Saturation field of competing exchange on a modulated body-centred cubic lattice, J = (−1, 0.5)

Spins 1/2 sit on an infinite body-centred cubic lattice with a periodic pattern of couplings. Its 3D cell has one site (A), and A(0,0,1) is A shifted by (0,0,1) cells. Each cell's four bonds form two symmetry classes:
class 1, J₁ = −1: A–A(0,0,1) (making chains)
class 2, J₂ = 0.5: A–A(1,0,0), A–A(0,1,0), A–A(1,1,1) (making a connected net)
H = Σ J Sᵢ·Sⱼ − h Σ Sᶻᵢ counts each bond once, with ħ = 1. Bound h*, the least h at which the fully polarized state is a ground state.

Bounds are rounded outwards (lower ones down, upper ones up). Gaps come from the printed bounds.

Let p₁, p₂ average the singlet projector Π = 1/4 − S·S by class, and n average ν = 1/2 − Sᶻ. A cell's energy exceeds the polarized state's by p₁ − 1.5 p₂ + hn. Since 0 ≤ Πᵢⱼ ≤ νᵢ + νⱼ, and the antiferromagnetic couplings sum to 3 at A, h* ≤ 3.

Give a magnon, or one flipped spin, the amplitudes u = 1 on A, changing sign with each step along the second axis. A bond's Π is then (Δu)²/2, and by class Σ(Δu)² is 0 and 2 × 2² = 8. So h* ≥ (0.5 × 8)/(2 × 1) = 2.

This optimized state lies below the polarized one for h under its entry, by interval arithmetic.
state | h* ≥
one magnon, with Bloch phases (127°, 128°, −23°) per cell | 2.337
A search for compact bound states of two, three or four magnons found none that beats one magnon.

Spread the coefficients of p₁ − 1.5 p₂ + hn over a cluster to make an operator W, perhaps with added terms whose weights cancel over equivalent places. If W ≥ 0, then summing its symmetry copies shows that no state lies below the polarized one, so h* ≤ h. Here is one of 10 clusters tried with tuned weights, the best trade-off of bound and simplicity in its size range:
I, a square: A, A(1,0,0), A(1,1,0), A(0,0,−1)
The table has the best h at which a search by Newton's method certified each, to 0.001, with the number of free weights in brackets.
cluster | sites | equal weights | tuned weights | added pair terms | added three-site terms | gap relative to 2.337 | seconds
I | 4 | 3.163 | 2.338 (2) | 2.338 (4) | 2.338 (5) | 0.043% | 0.5

At h = 2.34, number the sites of I from 1 to 4 and share out these weights evenly:
Π, class 1, total 1: 1 over 1–4
Π, class 2, total −1.5: −1 over 1–2, 3–4; −0.5 over 2–3
ν, total 2.34: 0.726 over 1, 4; 1.614 over 2, 3
With 1 to 4 flipped spins, W's lowest levels are 0.00066, 0.049, 0.75, 2.3. Interval Cholesky factorization proves W ≥ 0.00065 outside the polarized state, where it vanishes, so h* ≤ 2.34. The table's 2.338 comes from a separate certificate at that h, with the weights tuned to seven decimals.

The best upper bound is the table's entry for I with tuned weights, whose certificate isn't printed. So 2.337 ≤ h* ≤ 2.338. The two sides are only 0.001 apart.